The three lowest ⁴Pᵉ levels of Si¹¹⁺, by Lehmann's method

Si¹¹⁺ has three electrons around a clamped point nucleus of charge Z = 14. In the continuum, H = Σᵢ(pᵢ²/2 − 14/rᵢ) + Σᵢ<ⱼ 1/rᵢⱼ hartree. The sector ⁴Pᵉ has spin 3/2, L = 1 and even parity, with multiplets at E₁ ≤ E₂ ≤ …. Enclose E₁, E₂ and E₃.

Bounds and ranges are rounded outwards (lower ends down, upper ends up), with c and η rounded up. Gaps and the last table's ranges come from the printed numbers.

For a large nuclear charge Z, first-order perturbation theory gives:
order as Z → ∞ | configuration | energy | at Z = 14
1 | 1s2p² | −(3/4)Z² + 0.6155Z | −138.38
2 | 1s2p3p | −(49/72)Z² + 0.4264Z | −127.42
3 | 1s2p4p | −(21/32)Z² + 0.3413Z | −123.85
4 | 1s2p5p | −(129/200)Z² + 0.3009Z | −122.21

Lehmann's method needs a proved count of the ⁴Pᵉ levels below some ρ. Bazley's inequality 1/r₁₂ ≥ P(P r₁₂ P)⁻¹P gives solvable Hamiltonians below H, where P projects on pairs from a set of hydrogenic and compact Slater-type orbitals. All omitted orbitals of each l are lowered to the first of them (marked ≥) and feel no repulsion, so the lowest state that uses one is infinitely degenerate, and caps every bound.
orbitals | states | cap (core + omitted orbitals) | E₁ ≥ | E₂ ≥ | E₃ ≥ | E₄ ≥
no repulsion | – | – | −147 | −133.389 | −128.625 | −126.42
1s, 2p–5p | 10 | ³P° + ≥6p at −122.483 | −139.522 | −128.254 | −124.521 | −122.815
1s, 2p–6p + 5 compact | 137 | ³P° + ≥7p at −121.449 | −138.799 | −127.759 | −124.100 | −122.430
1s, 2p–7p + 25 compact | 2811 | ³P° + ≥8p at −120.952 | −138.715 | −127.665 | −124.030 | −122.358
1s, 2p–10p, 3d + 25 compact | 4262 | ³P° + ≥11p at −120.230 | −138.714 | −127.664 | −124.027 | −122.356

From above, 500 Gaussians exp(−Σ aᵢⱼ rᵢ·rⱼ) times one component of u × v, with u and v linear in the rᵢ, projected on ⁴Pᵉ, give E₁ ≤ −138.699597, E₂ ≤ −127.655152 and E₃ ≤ −124.01825. E₁ and E₂ are at least 11 apart; E₂ and E₃ are at least 3.6 apart; E₃ and E₄ are at least 1.6 apart. So exactly three levels lie below ρ = −122.356.

If (H − x)(H − ρ)/(H + c) is negative on a j-dimensional trial space, with H + c > 0, at least j levels lie between x and ρ. For normalized Ritz vectors ψᵢ with values Uᵢ, the inverse is needed only on Rᵢ = (H − Uᵢ)ψᵢ, and only from above (Goerisch). Split H into kinetic and potential energy, T + V. In this sector H ≥ −138.714, so a dilation gives 0.74T + V ≥ −138.714/0.74. Hence H + c ≥ 0.26(T + 40) for c = 197.9 ≥ 0.26 × 40 + 138.714/0.74. Heat kernels then give a matrix η ≥ ⟨Rᵢ,(T + 40)⁻¹Rⱼ⟩. As (ρ + c)/0.26 ≤ 291, level i loses about 291ηᵢᵢ/(ρ − Uᵢ) while that is well below the spacings. Otherwise a higher vector's loss can drag down the levels beneath it. The proved bounds solve the whole 3×3 problem, in ball arithmetic.
20 Gaussians (1.3 s):
  U₁ = −138.441, ‖R₁‖² = 4710, η₁₁ = 0.190, proved E₁ ≥ −155.8
  U₂ = −127.274, ‖R₂‖² = 4910, η₂₂ = 0.278, proved E₂ ≥ −141.7
  U₃ = −123.696, ‖R₃‖² = 4910, η₃₃ = 0.256, proved E₃ ≥ −139.9
60 Gaussians (4.1 s):
  U₁ = −138.692, ‖R₁‖² = 1250, loss ≈ 291 × 0.00691/16.3 = 0.12, proved E₁ ≥ −138.816
  U₂ = −127.644, ‖R₂‖² = 1300, loss ≈ 291 × 0.00972/5.29 = 0.53, proved E₂ ≥ −128.188
  U₃ = −124.006, ‖R₃‖² = 1490, loss ≈ 291 × 0.00957/1.65 = 1.7, proved E₃ ≥ −125.64
200 Gaussians (23 s):
  U₁ = −138.69951, ‖R₁‖² = 209, loss ≈ 291 × 9.85×10⁻⁵/16.3 = 0.0018, proved E₁ ≥ −138.70127
  U₂ = −127.65503, ‖R₂‖² = 216, loss ≈ 291 × 1.38×10⁻⁴/5.30 = 0.0076, proved E₂ ≥ −127.66256
  U₃ = −124.0181, ‖R₃‖² = 228, loss ≈ 291 × 1.82×10⁻⁴/1.66 = 0.032, proved E₃ ≥ −124.0499
500 Gaussians (140 s):
  U₁ = −138.699597, ‖R₁‖² = 51.5, loss ≈ 291 × 7.17×10⁻⁶/16.3 = 1.3×10⁻⁴, proved E₁ ≥ −138.699726
  U₂ = −127.655152, ‖R₂‖² = 54.4, loss ≈ 291 × 1.35×10⁻⁵/5.30 = 7.4×10⁻⁴, proved E₂ ≥ −127.655888
  U₃ = −124.01825, ‖R₃‖² = 54.4, loss ≈ 291 × 1.72×10⁻⁵/1.66 = 0.0030, proved E₃ ≥ −124.02125

Lower bounds with 500 Gaussians, and gaps relative to binding energies of about 19.3, 8.24 and 4.60:
method | E₁ | E₂ | E₃
comparison Hamiltonian | −138.714 (0.075%) | −127.664 (0.11%) | −124.027 (0.19%)
Lehmann without the weight 1/(H + c) | −156.8 (94%) | −141.9 (173%) | −138.0 (304%)
one vector, ρ = the next comparison level | −138.699773 (0.00091%) | −127.65621 (0.013%) | −124.02125 (0.065%)
one vector, ρ = the bound just proved for the level above | −138.699772 (0.00091%) | −127.65620 (0.013%) | −124.02125 (0.065%)
all three vectors together | −138.699726 (0.00067%) | −127.655888 (0.0089%) | −124.02125 (0.065%)
For E₁, moving ρ from −127.664 to −122.356 by including the higher vectors narrows the gap by a factor of 1.4.

A core with L = 0 and even parity can't couple with a free electron to Pᵉ. The ⁴Pᵉ continuum starts at the lowest ³P° level of Si¹²⁺, which a separate calculation puts in [−119.41415, −119.41404]. The best enclosures follow, with each binding energy also written as 72/ν². The last two columns are the trial states', and uncertified.
i | Eᵢ | Eᵢ − E₁ | binding | ν | ⟨Σrᵢ⟩ | repulsion
1 | [−138.699726, −138.699597] | 0 | [19.28544, 19.28569] | [1.932184, 1.932198] | 0.887 | 7.978
2 | [−127.655888, −127.655152] | [11.04370, 11.04458] | [8.24100, 8.24185] | [2.95565, 2.95581] | 1.50 | 5.494
3 | [−124.02125, −124.01825] | [14.6783, 14.6815] | [4.6041, 4.6073] | [3.9531, 3.9546] | 2.36 | 4.433